A spin-8 Bose gas with collision energies 5, 9, 7, 0, 2, 0, 8, 4, 5: bounds for all particle numbers

N bosons of spin f = 8 share one spatial mode, so each has 17 states. With n_F the number of pairs of total spin F = 0, 2, 4, 6, 8, 10, 12, 14, 16,
H = 5 n₀ + 9 n₂ + 7 n₄ + 2 n₈ + 8 n₁₂ + 4 n₁₄ + 5 n₁₆.
Bound the ground-state energy E_N for every N, and the energy per pair e = lim 2E_N/N².

Bounds are rounded outwards (lower ones down, upper ones up), and the certificate's constant and x_F terms down. Gaps and percentages come from the printed numbers, and pair fractions are rounded to sum to 1.

The energy per pair is linear in the fractions x_F of pairs with each F, and any condensate bounds it from above. In one Zeeman state the x_F are squared Clebsch–Gordan coefficients, and the energies are about 5 for |8⟩, 4.516 for |7⟩, 5.795 for |6⟩, 3.968 for |5⟩, 3.852 for |4⟩, 3.347 for |3⟩, 4.186 for |2⟩, 4.635 for |1⟩ and 4.502 for |0⟩. The lowest has x = (0, 0, 0, 1386/7429, 264/2185, 858/7429, 14300/114057, 1001/6417, 30576/103385). Among all superpositions of two Zeeman states, the following have the two lowest interior minima. The state √p |8⟩ + √(1 − p) |−3⟩ has at most 5 p² + 3.3474 (1 − p)² + 3.4890 p(1 − p), which is at most 2.819 at p = 0.33. The state √p |8⟩ + √(1 − p) |−4⟩ has at most 5 p² + 3.8518 (1 − p)² + 2.8237 p(1 − p), which is at most 2.865 at p = 0.405. Varying all 17 amplitudes gives e ≤ 2.655, with x ≈ (0.0002, 0.0001, 0.0073, 0.1239, 0.2965, 0.1914, 0.0457, 0.0319, 0.3030).

For k = 1, …, 16, the rank-k multipole's square, N + 2 Σ R_k(F) n_F with the 6j symbol R_k(F) = 17{8 8 F; 8 8 k}, isn't negative. So G_k = Σ R_k(F) x_F ≥ −1/(N − 1), which tends to 0. Minimizing over the x_F under such conditions bounds e from below. Start from e ≥ 0 at x₆ = 1, and each time impose the violated one that gains most. Only the closest runners-up are named, and bounds come from the unrounded minima.
1. G₁ = (−72 x₀ − 69 x₂ − 62 x₄ − 51 x₆ − 36 x₈ − 17 x₁₀ + 6 x₁₂ + 33 x₁₄ + 64 x₁₆)/72 is −17/24 there. Imposing G₁ ≥ 0 gives e ≥ 1.049, at x₁₀ = 64/81 and x₁₆ = 17/81. In its place, G₉ (which was −0.22) would give 0.870, G₁₀ (which was −0.093) would give 0.426 and G₆ (which was −0.10) would give 0.417.
2. G₉ = (−17480 x₀ + 5175 x₂ + 690 x₄ − 3915 x₆ + 5084 x₈ − 5309 x₁₀ + 5110 x₁₂ + 2761 x₁₄ + 64 x₁₆)/17480 is −0.239 there. Imposing G₉ ≥ 0 gives e ≥ 2.030, at x₈ ≈ 0.191, x₁₀ ≈ 0.397 and x₁₄ ≈ 0.412. In its place, G₁₀ (which was −0.096) would give 1.718, G₅ (which was −0.23) would give 1.570 and G₂ (which was −0.19) would give 1.392.
3. G₂ = (2280 x₀ + 1999 x₂ + 1390 x₄ + 565 x₆ − 300 x₈ − 965 x₁₀ − 1126 x₁₂ − 415 x₁₄ + 1600 x₁₆)/2280 is −0.268 there. Imposing G₂ ≥ 0 gives e ≥ 2.180, at x₈ ≈ 0.352, x₁₀ ≈ 0.349, x₁₄ ≈ 0.018 and x₁₆ ≈ 0.281. In its place, G₅ (which was −0.12) would give 2.169.
4. G₁₀ ≈ x₀ − 0.4232 x₂ + 0.212 x₄ − 0.0932 x₆ + 0.0551 x₈ − 0.1218 x₁₀ + 0.343 x₁₂ + 0.0667 x₁₄ + 0.0009 x₁₆ is −0.0217 there. Imposing G₁₀ ≥ 0 gives e ≥ 2.318, at x₀ ≈ 0.015, x₈ ≈ 0.339, x₁₀ ≈ 0.318, x₁₄ ≈ 0.074 and x₁₆ ≈ 0.254. In its place, G₅ (which was −0.12) would give 2.262.
5. G₅ = (−65208 x₀ − 28457 x₂ + 18326 x₄ + 24409 x₆ − 8844 x₈ − 21593 x₁₀ + 14586 x₁₂ + 5577 x₁₄ + 10816 x₁₆)/65208 is −0.118 there. Imposing G₅ ≥ 0 gives e ≥ 2.348, at x₀ ≈ 0.009, x₆ ≈ 0.148, x₈ ≈ 0.212, x₁₀ ≈ 0.203, x₁₄ ≈ 0.263 and x₁₆ ≈ 0.165. In its place, G₁₁ (which was −0.041) would give 2.335.
6. G₄ = (8892 x₀ + 5421 x₂ − 217 x₄ − 3759 x₆ − 2466 x₈ + 1885 x₁₀ + 3081 x₁₂ − 2535 x₁₄ + 2704 x₁₆)/8892 is −0.094 there. Imposing G₄ ≥ 0 gives e ≥ 2.492, at x₀ ≈ 0.0143, x₆ ≈ 0.1429, x₈ ≈ 0.3172, x₁₀ ≈ 0.1647, x₁₄ ≈ 0.0180 and x₁₆ ≈ 0.3429.
7. G₇ = (−511290 x₀ − 27807 x₂ + 214705 x₄ − 106035 x₆ − 79875 x₈ + 162565 x₁₀ − 159159 x₁₂ + 200265 x₁₄ + 16900 x₁₆)/511290 is −0.023 there. Imposing G₇ ≥ 0 gives e ≥ 2.516, at x₀ ≈ 0.009, x₆ ≈ 0.138, x₈ ≈ 0.286, x₁₀ ≈ 0.192, x₁₂ ≈ 0.023, x₁₄ ≈ 0.047 and x₁₆ ≈ 0.305. In its place, G₁₁ (which was −0.026) would give 2.516.
All 16 now hold. As Σ x_F = 1,
5 x₀ + 9 x₂ + 7 x₄ + 2 x₈ + 8 x₁₂ + 4 x₁₄ + 5 x₁₆ ≥ 2.516 + 1.087 G₁ + 3.437 G₉ + 8.557 G₁₀ + 3.425 G₅ + 2.937 G₄ + 1.061 G₇ + 9.8917 x₂ + 2.1339 x₄,
so for every N, 2.516 N(N − 1) − 20.504 N ≤ 2E_N ≤ 2.655 N(N − 1). This certificate is rounded.

Unrounded, the best condensate has, for k ≤ 8, G₁ ≈ 0, G₂ ≈ 0.10, G₃ ≈ 0.34, G₄ ≈ 0.0050, G₅ ≈ 0.0078, G₆ ≈ 0.096, G₇ ≈ 9.5×10⁻⁷, G₈ ≈ 0.0012. With its energy rounded up to 2.655, the excess of 0.139 over 2.516 comes from the certificate's terms (multiplier times value in the unrounded state), led by 3.437·0.0199 for G₉ (49%), 3.425·0.00776 for G₅ (19%), 2.1339·0.00732 for x₄ (11%), 2.937·0.00499 for G₄ (11%) and 8.557·0.00131 for G₁₀ (8%). The other 2% is rounding and smaller terms.

Any q of the bosons have at least the q-particle ground energy, so that energy per pair also bounds e. It can be taken for the plain H, or after subtracting the best multiples of the G_k.
q | levels | e ≥, plain | e ≥, with G_k | gap | time
2 | 9 | 0.000 | 2.516 | 9.6% | 3 ms
3 | 41 | 0.491 | 2.516 | 9.6% | 0.2 s
4 | 177 | 1.519 | 2.516 | 9.6% | 4 s
Gaps are shares of 628/153 − 2.655, the gain over the mean pair energy. So 2.516 ≤ e ≤ 2.655. With the energy capped at that upper bound, the linear program proves that the optimal condensate has x₀ ≤ 0.017 and a spin per boson, √(72 G₁), of at most 2.46.

At finite N, the bounds on E_N are:
N | ≥ (same certificate) | ≥ (linear program at this N) | ≤ (diagonalization) | ≤ (condensate)
4 | −26.0 | 0.0 | 9.2 | 16.0
5 | −26.1 | 3.7 | 18.0 | 26.6
6 | −23.8 | 10.9 | 28.1 | 39.9
8 | −11.6 | 32.4 | 60.3 | 74.4